Two-electron density-matrix bounds for PF₂⁺, (8e, 7o)

The model geometry is C2v, with these bond lengths in Å: each P–F 1.53. Angle: F1–P–F2 102°. H is the Coulomb Hamiltonian of 8 electrons in the 7 natural orbitals of a ¹A₁ CASSCF/cc-pVDZ solution, with 12 inner orbitals (7 a₁, 1 b₁, 4 b₂) kept full. This finite model is defined by its integrals in double precision, and its lower bounds say nothing about the continuum.

Orbitals (C2v labels; main atomic weights; outer means beyond the valence shells):
1 (b₁): π(P–F); F 2p 83%, P 3p 16%
2 (a₂): nonbonding π; F 2p 99%
3 (a₁): σ(P–F); F 2p 71%, P 3p 24%
4 (b₂): σ(P–F); F 2p 82%, P 3p 13%
5 (b₁): π*(P–F); P 3p 62%, F 2p 14%, non-valence 24%
6 (a₁): σ*(P–F); P 3p 41%, F 2p 18%, non-valence 22%
7 (b₂): partly outer

The determinant Φ with occupations |2222000⟩ lies at −539.3032 hartree. E is H's lowest singlet eigenvalue, in millihartree (mEh) from there, and −E will be called the correlation energy. How closely does each positivity condition bound E, and what does it forbid?

Energy bounds are rounded outwards (lower ones down, upper ones up). The gaps and percentages that follow come from the printed numbers, and are rounded down where marked ≥.

⟨H⟩ is linear in the one- and two-electron density matrices (the moments), so its minimum under conditions that every state obeys is a lower bound, here certified in interval arithmetic. The minimizing moments are called the optimum. With annihilators a, occupations n = a†a and their total N, ⟨B†B⟩ ≥ 0 for any linear combination B of monomials aa (D), a†a† (Q) or a†a (G). For aaa (T1) or a†aa (T2), the three-electron terms cancel in ⟨B†B + BB†⟩ ≥ 0. The moments are spin-invariant, and obey the sum rules ⟨X(N − 8)⟩ = ⟨XS_z⟩ = 0 for X = 1 or a†a. So the 8 electrons form 10 singlet and 18 triplet pairs, and the 6 holes 6 and 9. The 197 distinct moments fill blocks of these sizes.
operators | A₁ | A₂ | B₁ | B₂
D, Q, spin 0 | 10 | 6 | 6 | 6
D, Q, spin 1 | 3 | 6 | 6 | 6
G, spin 0 | 13 | 12 | 12 | 12
G, spin 1 | 13 | 12 | 12 | 12
T1, spin 1/2 | 28 | 28 | 28 | 28
T1, spin 3/2 | 8 | 11 | 8 | 8
T2, spin 1/2 | 86 | 85 | 86 | 86
T2, spin 3/2 | 36 | 39 | 36 | 36

H couples Φ by V = 201 mEh to a function with occupations |2211011⟩ that lies Δ = 2869 above it, so those two alone reach about Δ/2 − √(V² + Δ²/4) = −14. Full CI (136 ¹A₁ functions) gives a state Ψ with the leading weights |2222000⟩ 0.964, |2211011⟩ 0.0061, |2121110⟩ 0.0058, |1212110⟩ 0.0040, |2112101⟩ 0.0034, |1221101⟩ 0.0032 and occupations 1.988, 1.984, 1.979, 1.977, 0.028, 0.027, 0.018. Ψ proves E ≤ −87.4710 and is numerically exact, so a lower bound's gap to that is its own slack. Among cheaper upper bounds, CISD (28 functions) gives −83.6, CISDT (69 functions) gives −85.95 and CISDTQ (117 functions) gives −87.440.

In the ladder, Pauli caps each spin orbital at one electron. An eigenvalue is the least value of a condition's mean square over B with coefficients of norm 1, and the last column has those below −10⁻⁵ of the next two conditions, at each optimum.
conditions | E ≥ | gap | gap over −E | seconds | eigenvalues
D | −8443 | 8355.529 | 9552% | 0.02 | Q −3.0, G −12
D+Pauli | −7448 | 7360.529 | 8415% | 0.03 | Q −1.0, G −6.0
DQ | −292 | 204.529 | 234% | 0.03 | G −0.25, T1 −0.10
DG | −98.74 | 11.269 | 13% | 0.04 | Q −0.022, T1 −0.014
DQG | −90.97 | 3.499 | 4.0% | 0.07 | T1 −0.0019, T2 −0.0029
DQG+T1 | −88.737 | 1.266 | 1.4% | 0.1 | T2 −0.0011
DQG+T2 | −87.6630 | 0.1920 | 0.22% | 0.5 | –
DQG+T1+T2 | −87.6630 | 0.1920 | 0.22% | 0.6 | –

D alone lets orbital 4 [σ(P–F)] hold 3.46 electrons, and Pauli closes 12% of the D gap.

The D+Pauli optimum violates Q, for example on orbital 2 [nonbonding π]. For B = a†₂↑a†₂↓, B†B = (1−n₂↑)(1−n₂↓) = 1 − n₂↑ − n₂↓ + n₂↑n₂↓ has the mean 0.003 in Ψ, but −1.000 in that optimum. In all, Q closes 97% of the D+Pauli gap. Imposing this inequality alone gives E ≥ −7438, or 0.1% of the gain from Q.

The DQ optimum violates G, for example on orbitals 2 [nonbonding π], 4 [σ(P–F)], 5 [π*(P–F)] and 6 [σ*(P–F)]. Take B₁ = a†₅↓a₂↓, B₂ = a†₂↑a₅↑ and B₃ = a†₄↓a₆↓.
rounded mean of | Ψ | DQ
B₁†B₁ = n₂↓(1−n₅↓) = n₂↓ − n₂↓n₅↓ | 0.986 | 0.935
B₂†B₂ = (1−n₂↑)n₅↑ = n₅↑ − n₂↑n₅↑ | 0.008 | 0.048
B₃†B₃ = (1−n₄↓)n₆↓ = n₆↓ − n₄↓n₆↓ | 0.007 | 0.024
B₁†B₂ = a†₂↓a₅↓a†₂↑a₅↑ = a†₂↑a†₂↓a₅↓a₅↑ | −0.055 | −0.201
B₁†B₃ = a†₂↓a₅↓a†₄↓a₆↓ = a†₂↓a†₄↓a₆↓a₅↓ | −0.034 | −0.159
B₂†B₃ = a†₅↑a₂↑a†₄↓a₆↓ = −a†₄↓a†₅↑a₆↓a₂↑ | 0.005 | 0.000
For B = B₁ + 2B₂ + 2B₃, the last column gives ⟨B†B⟩ = 0.935 + 4×0.048 + 4×0.024 − 4×0.201 − 4×0.159 + 8×0.000 = −0.217, against 0.730 in Ψ. In all, G closes 98% of the DQ gap. Imposing this 3×3 block alone gives E ≥ −286.0, or 3.0% of the gain from G. All of G on these 4 orbitals gives E ≥ −268.3, or 12% of that gain.

The DG optimum violates Q, for example on orbitals 3 [σ(P–F)] and 6 [σ*(P–F)]. Take B₁ = a†₆↑a†₆↓ and B₂ = a†₃↑a†₃↓.
rounded mean of | Ψ | DG
B₁†B₁ = (1−n₆↑)(1−n₆↓) = 1 − n₆↑ − n₆↓ + n₆↑n₆↓ | 0.978 | 0.976
B₂†B₂ = (1−n₃↑)(1−n₃↓) = 1 − n₃↑ − n₃↓ + n₃↑n₃↓ | 0.004 | −0.001
B₁†B₂ = a₆↓a₆↑a†₃↑a†₃↓ = a†₃↑a†₃↓a₆↓a₆↑ | −0.049 | −0.068
The last column's −0.001 for B₂ is already impossible, and the cross term makes it worse. For B = B₁ + 9B₂, ⟨B†B⟩ = 0.976 − 81×0.001 − 18×0.068 = −0.329, against 0.420 in Ψ. In all, Q closes 69% of the DG gap. Imposing this 2×2 block alone gives E ≥ −98.71, or 0.4% of the gain from Q. All of Q on these 2 orbitals gives E ≥ −98.71, or 0.4% of that gain.

The DQG optimum violates T1, for example on orbitals 4 [σ(P–F)], 6 [σ*(P–F)] and 7 [partly outer]. For B = a₇↑a₆↑a₄↑ (braces are anticommutators), {B†, B} = n₄↑n₆↑n₇↑ + (1−n₄↑)(1−n₆↑)(1−n₇↑) = 1 − n₄↑ − n₆↑ − n₇↑ + n₄↑n₆↑ + n₄↑n₇↑ + n₆↑n₇↑ has the mean 0.0001 in Ψ, but −0.0006 in that optimum. In all, T1 closes 64% of the DQG gap. Imposing this inequality alone gives E ≥ −90.94, or 1.3% of the gain from T1. All of T1 on these 3 orbitals gives E ≥ −90.94, or 1.3% of that gain.

The DQG optimum violates T2, for example on orbitals 1 [π(P–F)], 2 [nonbonding π], 4 [σ(P–F)], 5 [π*(P–F)], 6 [σ*(P–F)] and 7 [partly outer]. Take B₁ = a†₅↑a₇↑a₆↑, B₂ = a†₂↑a₇↑a₄↑ and B₃ = a†₁↑a₆↑a₄↑.
rounded mean of | Ψ | DQG
{B₁†, B₁} = (1−n₅↑)n₆↑n₇↑ + n₅↑(1−n₆↑)(1−n₇↑) = n₅↑ − n₅↑n₆↑ − n₅↑n₇↑ + n₆↑n₇↑ | 0.01051 | 0.01046
{B₂†, B₂} = (1−n₂↑)n₄↑n₇↑ + n₂↑(1−n₄↑)(1−n₇↑) | 0.00650 | 0.00575
{B₃†, B₃} = (1−n₁↑)n₄↑n₆↑ + n₁↑(1−n₄↑)(1−n₆↑) | 0.00503 | 0.00521
{B₁†, B₂} = [n₇↑ + (1−n₇↑)]a†₂↑a†₆↑a₅↑a₄↑ = a†₂↑a†₆↑a₅↑a₄↑ | −0.00551 | −0.00591
{B₁†, B₃} = −[n₆↑ + (1−n₆↑)]a†₁↑a†₇↑a₅↑a₄↑ = −a†₁↑a†₇↑a₅↑a₄↑ | 0.00405 | 0.00445
{B₂†, B₃} = −[n₄↑ + (1−n₄↑)]a†₁↑a†₇↑a₆↑a₂↑ = −a†₁↑a†₇↑a₆↑a₂↑ | 0.00089 | 0.00113
For B = B₁ + B₂ − B₃, the last column gives ⟨B†B + BB†⟩ = 0.01046 + 0.00575 + 0.00521 − 2×0.00591 − 2×0.00445 − 2×0.00113 = −0.00156, against 0.00114 in Ψ. In all, T2 closes 95% of the DQG gap. Imposing this 3×3 block alone gives E ≥ −90.92, or 1.5% of the gain from T2. All of T2 on these 6 orbitals gives E ≥ −90.38, or 18% of that gain.

The DQG+T1 optimum violates T2, for example on orbitals 1 [π(P–F)], 2 [nonbonding π], 5 [π*(P–F)], 6 [σ*(P–F)] and 7 [partly outer]. Take B₁ = a†₆↓a₇↑a₅↑, B₂ = a†₇↓a₆↑a₅↑, B₃ = a†₂↓a₅↑a₁↑ and B₄ = a†₁↓a₅↑a₂↑.
rounded mean of | Ψ | DQG+T1
{B₁†, B₁} = n₅↑(1−n₆↓)n₇↑ + (1−n₅↑)n₆↓(1−n₇↑) = n₆↓ − n₅↑n₆↓ + n₅↑n₇↑ − n₆↓n₇↑ | 0.00807 | 0.00814
{B₂†, B₂} = n₅↑n₆↑(1−n₇↓) + (1−n₅↑)(1−n₆↑)n₇↓ | 0.00575 | 0.00634
{B₃†, B₃} = n₁↑(1−n₂↓)n₅↑ + (1−n₁↑)n₂↓(1−n₅↑) | 0.00355 | 0.00371
{B₄†, B₄} = (1−n₁↓)n₂↑n₅↑ + n₁↓(1−n₂↑)(1−n₅↑) | 0.00240 | 0.00260
{B₁†, B₂} = −[n₅↑ + (1−n₅↑)]a†₇↑a†₇↓a₆↓a₆↑ = −a†₇↑a†₇↓a₆↓a₆↑ | −0.00339 | −0.00353
{B₁†, B₃} = −[n₅↑ + (1−n₅↑)]a†₂↓a†₇↑a₆↓a₁↑ = −a†₂↓a†₇↑a₆↓a₁↑ | −0.00042 | −0.00051
{B₁†, B₄} = −[n₅↑ + (1−n₅↑)]a†₁↓a†₇↑a₆↓a₂↑ = −a†₁↓a†₇↑a₆↓a₂↑ | −0.00038 | −0.00052
{B₂†, B₃} = −[n₅↑ + (1−n₅↑)]a†₂↓a†₆↑a₇↓a₁↑ = −a†₂↓a†₆↑a₇↓a₁↑ | −0.00038 | −0.00052
{B₂†, B₄} = −[n₅↑ + (1−n₅↑)]a†₁↓a†₆↑a₇↓a₂↑ = −a†₁↓a†₆↑a₇↓a₂↑ | −0.00042 | −0.00051
{B₃†, B₄} = −[n₅↑ + (1−n₅↑)]a†₁↑a†₁↓a₂↓a₂↑ = −a†₁↑a†₁↓a₂↓a₂↑ | −0.00264 | −0.00291
For B = B₁ + B₂ + 3B₃ + 4B₄, the last column gives ⟨B†B + BB†⟩ = 0.00814 + 0.00634 + 9×0.00371 + 16×0.00260 − 2×0.00353 − 6×0.00051 − 8×0.00052 − 6×0.00052 − 8×0.00051 − 24×0.00291 = −0.00185, against 0.00283 in Ψ. In all, T2 closes 85% of the DQG+T1 gap. Imposing this 4×4 block alone gains next to nothing. All of T2 on these 5 orbitals gives E ≥ −88.735, or 0.2% of the gain from T2.

The optima's moments, here and above, are uncertified. In this selection, n with no arrow counts both spins, and S is an orbital's spin.
rounded mean of | Ψ | DQG+T1+T2 | DQG+T1 | DQG | DQ
n₁ | 1.988 | 1.987 | 1.987 | 1.985 | 1.932
n₂ | 1.984 | 1.983 | 1.983 | 1.982 | 1.904
n₃ | 1.979 | 1.979 | 1.978 | 1.978 | 1.943
n₄ | 1.977 | 1.977 | 1.976 | 1.976 | 1.938
n₅ | 0.028 | 0.029 | 0.029 | 0.031 | 0.130
n₆ | 0.027 | 0.027 | 0.029 | 0.030 | 0.095
n₇ | 0.018 | 0.018 | 0.019 | 0.019 | 0.057
a†₅↑a†₅↓a₂↓a₂↑ | −0.055 | −0.055 | −0.057 | −0.063 | −0.201
a†₆↑a†₆↓a₃↓a₃↑ | −0.049 | −0.049 | −0.053 | −0.061 | −0.125
a†₆↑a†₆↓a₄↓a₄↑ | −0.047 | −0.047 | −0.047 | −0.048 | −0.103
S₂·S₅ | −0.007 | −0.007 | −0.007 | −0.006 | 0.000
S₁·S₅ | −0.005 | −0.005 | −0.005 | −0.004 | −0.016

So −87.6630 ≤ E ≤ −87.4710. CISD provably holds at least 83.6/90.97 ≥ 91.8% of the correlation energy by DQG, and 83.6/87.6630 ≥ 95.3% by DQG+T1+T2.